Local energies for Rydberg atoms with blockade on a graph of six sites and ten bonds

The bonds ⟨ij⟩ are 1–2, 1–3, 1–4, 2–5, 2–6, 3–4, 3–5, 3–6, 4–5, 4–6. Each atom is 0 or 1 (excited, at energy δ), and bonded atoms are never both excited. Each allowed flip has amplitude −g. Enclose the lowest eigenvalue E₀ for
  (a) g = 2 on sites 1, 5, 6 and 3 elsewhere; δ = 2 on sites 1, 5, 6 and −3 elsewhere
  (b) g = 1 on sites 1, 5, 6 and 2 elsewhere; δ = −4 on site 2, 1 on sites 3, 4 and −2 elsewhere
  (c) g = 1; δ = 0

Bounds are rounded outwards (lower ones down, upper ones up). Percentages come from the rounded numbers as printed.

(a) No off-diagonal element is positive, so by Perron–Frobenius some ground state is nonnegative and has every symmetry. Up to the site permutations (1 5 6), (1 5) and (3 4), the amplitudes (with their weights) are ψ₁ on 000000 (1), ψ₂ on 100000 (3), ψ₃ on 010000 (1), ψ₄ on 001000 (2), ψ₅ on 100010 (3), ψ₆ on 011000 (2), ψ₇ on 100011 (1). The weight w counts the configurations that share an amplitude. H is symmetric for the squared norm Σ wψ², and ⟨H⟩ = Σ wψ(Hψ)/Σ wψ². On the amplitudes, H acts as
  (Hψ)₁ = −6ψ₂ − 3ψ₃ − 6ψ₄
  (Hψ)₂ = −2ψ₁ + 2ψ₂ − 4ψ₅
  (Hψ)₃ = −3ψ₁ − 3ψ₃ − 6ψ₆
  (Hψ)₄ = −3ψ₁ − 3ψ₄ − 3ψ₆
  (Hψ)₅ = −4ψ₂ + 4ψ₅ − 2ψ₇
  (Hψ)₆ = −3ψ₃ − 3ψ₄ − 6ψ₆
  (Hψ)₇ = −6ψ₅ + 6ψ₇
The row sums are −15, −4, −12, −9, −2, −12, 0, so E₀ ≥ −15 (Gershgorin).

For any positive ψ, the lowest level is a weighted average of the entry-by-entry ratios Hψ/ψ, as the overlap of ψ with that nonnegative ground state shows. So the least ratio is a lower bound (Barta), while ⟨H⟩ is an upper bound. ψ = (4, 1, 5, 4, 1, 5, 1) gives Hψ = (−45, −10, −57, −39, −2, −57, 0), with ratios −11.25, −10, −11.4, −9.75, −2, −11.4, 0. The least gives E₀ ≥ −57/5 = −11.4, and ⟨H⟩ = (−180 − 30 − 285 − 312 − 6 − 570)/(16 + 3 + 25 + 32 + 3 + 50 + 1) = −1383/130 ≤ −10.6384.

ψ = (11, 2, 16, 10, 1, 16, 1) gives Hψ = (−120, −22, −177, −111, −6, −174, 0), with ratios of about −10.91, −11, −11.06, −11.1, −6, −10.875, 0. The least gives E₀ ≥ −111/10 = −11.1, and ⟨H⟩ = (−1320 − 132 − 2832 − 2220 − 18 − 5568)/(121 + 12 + 256 + 200 + 3 + 512 + 1) = −186/17 ≤ −10.9411.

ψ = (52, 9, 76, 48, 3, 75, 2) gives Hψ = (−570, −98, −834, −525, −28, −822, −6), with ratios of about −10.96, −10.89, −10.97, −10.94, −9.33, −10.96, −3. The least gives E₀ ≥ −417/38 ≥ −10.9737, and ⟨H⟩ = (−29640 − 2646 − 63384 − 50400 − 252 − 123300 − 12)/(2704 + 243 + 5776 + 4608 + 27 + 11250 + 4) ≤ −10.9553.

Hence −10.9737 ≤ E₀ ≤ −10.9553, a gap of 0.37% of the trial energy's depth below the best unsymmetrized configuration (at −6). Numerically (uncertified) E₀ ≈ −10.9565, so the lower bound has 93% of the slack.

(b) Now
  (Hψ)₁ = −3ψ₂ − 2ψ₃ − 4ψ₄
  (Hψ)₂ = −ψ₁ − 2ψ₂ − 2ψ₅
  (Hψ)₃ = −2ψ₁ − 4ψ₃ − 4ψ₆
  (Hψ)₄ = −2ψ₁ + ψ₄ − 2ψ₆
  (Hψ)₅ = −2ψ₂ − 4ψ₅ − ψ₇
  (Hψ)₆ = −2ψ₃ − 2ψ₄ − 3ψ₆
  (Hψ)₇ = −3ψ₅ − 6ψ₇
The row sums are −9, −5, −10, −3, −7, −7, −9, so E₀ ≥ −10.

ψ = (2, 1, 3, 1, 1, 2, 2) gives Hψ = (−13, −6, −24, −7, −8, −14, −15), with ratios −6.5, −6, −8, −7, −8, −7, −7.5. The least gives E₀ ≥ −8, and ⟨H⟩ = (−26 − 18 − 72 − 14 − 24 − 56 − 30)/(4 + 3 + 9 + 2 + 3 + 8 + 4) = −80/11 ≤ −7.2727.

ψ = (10, 5, 19, 5, 8, 11, 17) gives Hψ = (−73, −36, −140, −37, −59, −81, −126), with ratios of about −7.3, −7.2, −7.37, −7.4, −7.375, −7.36, −7.41. The least gives E₀ ≥ −126/17 ≥ −7.4118, and ⟨H⟩ = (−730 − 540 − 2660 − 370 − 1416 − 1782 − 2142)/(100 + 75 + 361 + 50 + 192 + 242 + 289) = −9640/1309 ≤ −7.3644.

ψ = (44, 23, 83, 22, 39, 48, 85) gives Hψ = (−323, −168, −612, −162, −287, −354, −627), with ratios of about −7.34, −7.30, −7.37, −7.36, −7.36, −7.375, −7.38. The least gives E₀ ≥ −627/85 ≥ −7.3765, and ⟨H⟩ = (−14212 − 11592 − 50796 − 7128 − 33579 − 33984 − 53295)/(1936 + 1587 + 6889 + 968 + 4563 + 4608 + 7225) ≤ −7.3655.

Hence −7.3765 ≤ E₀ ≤ −7.3655, a gap of 0.81% of the trial energy's depth below the best unsymmetrized configuration (at −6). Numerically E₀ ≈ −7.3657, so the lower bound has 98% of the slack.

(c) Now
  (Hψ)₁ = −3ψ₂ − ψ₃ − 2ψ₄
  (Hψ)₂ = −ψ₁ − 2ψ₅
  (Hψ)₃ = −ψ₁ − 2ψ₆
  (Hψ)₄ = −ψ₁ − ψ₆
  (Hψ)₅ = −2ψ₂ − ψ₇
  (Hψ)₆ = −ψ₃ − ψ₄
  (Hψ)₇ = −3ψ₅
The row sums are −6, −3, −3, −2, −3, −2, −3, so E₀ ≥ −6.

ψ = (6, 4, 3, 3, 4, 2, 4) gives Hψ = (−21, −14, −10, −8, −12, −6, −12), with ratios of about −3.5, −3.5, −3.33, −2.67, −3, −3, −3. The least gives E₀ ≥ −7/2 = −3.5, and ⟨H⟩ = (−126 − 168 − 30 − 48 − 144 − 24 − 48)/(36 + 48 + 9 + 18 + 48 + 8 + 16) = −196/61 ≤ −3.2131.

ψ = (15, 10, 7, 6, 9, 4, 9) gives Hψ = (−49, −33, −23, −19, −29, −13, −27), with ratios of about −3.27, −3.3, −3.29, −3.17, −3.22, −3.25, −3. The least gives E₀ ≥ −33/10 = −3.3, and ⟨H⟩ = (−735 − 990 − 161 − 228 − 783 − 104 − 243)/(225 + 300 + 49 + 72 + 243 + 32 + 81) = −1622/501 ≤ −3.2375.

ψ = (78, 51, 37, 31, 44, 21, 41) gives Hψ = (−252, −166, −120, −99, −143, −68, −132), with ratios of about −3.23, −3.25, −3.24, −3.19, −3.25, −3.24, −3.22. The least gives E₀ ≥ −166/51 ≥ −3.2550, and ⟨H⟩ = (−19656 − 25398 − 4440 − 6138 − 18876 − 2856 − 5412)/(6084 + 7803 + 1369 + 1922 + 5808 + 882 + 1681) ≤ −3.2398.

Hence −3.2550 ≤ E₀ ≤ −3.2398, a gap of 0.47% of the trial energy's depth below the best unsymmetrized configuration (at 0). Numerically E₀ ≈ −3.2400, so the lower bound has 99% of the slack.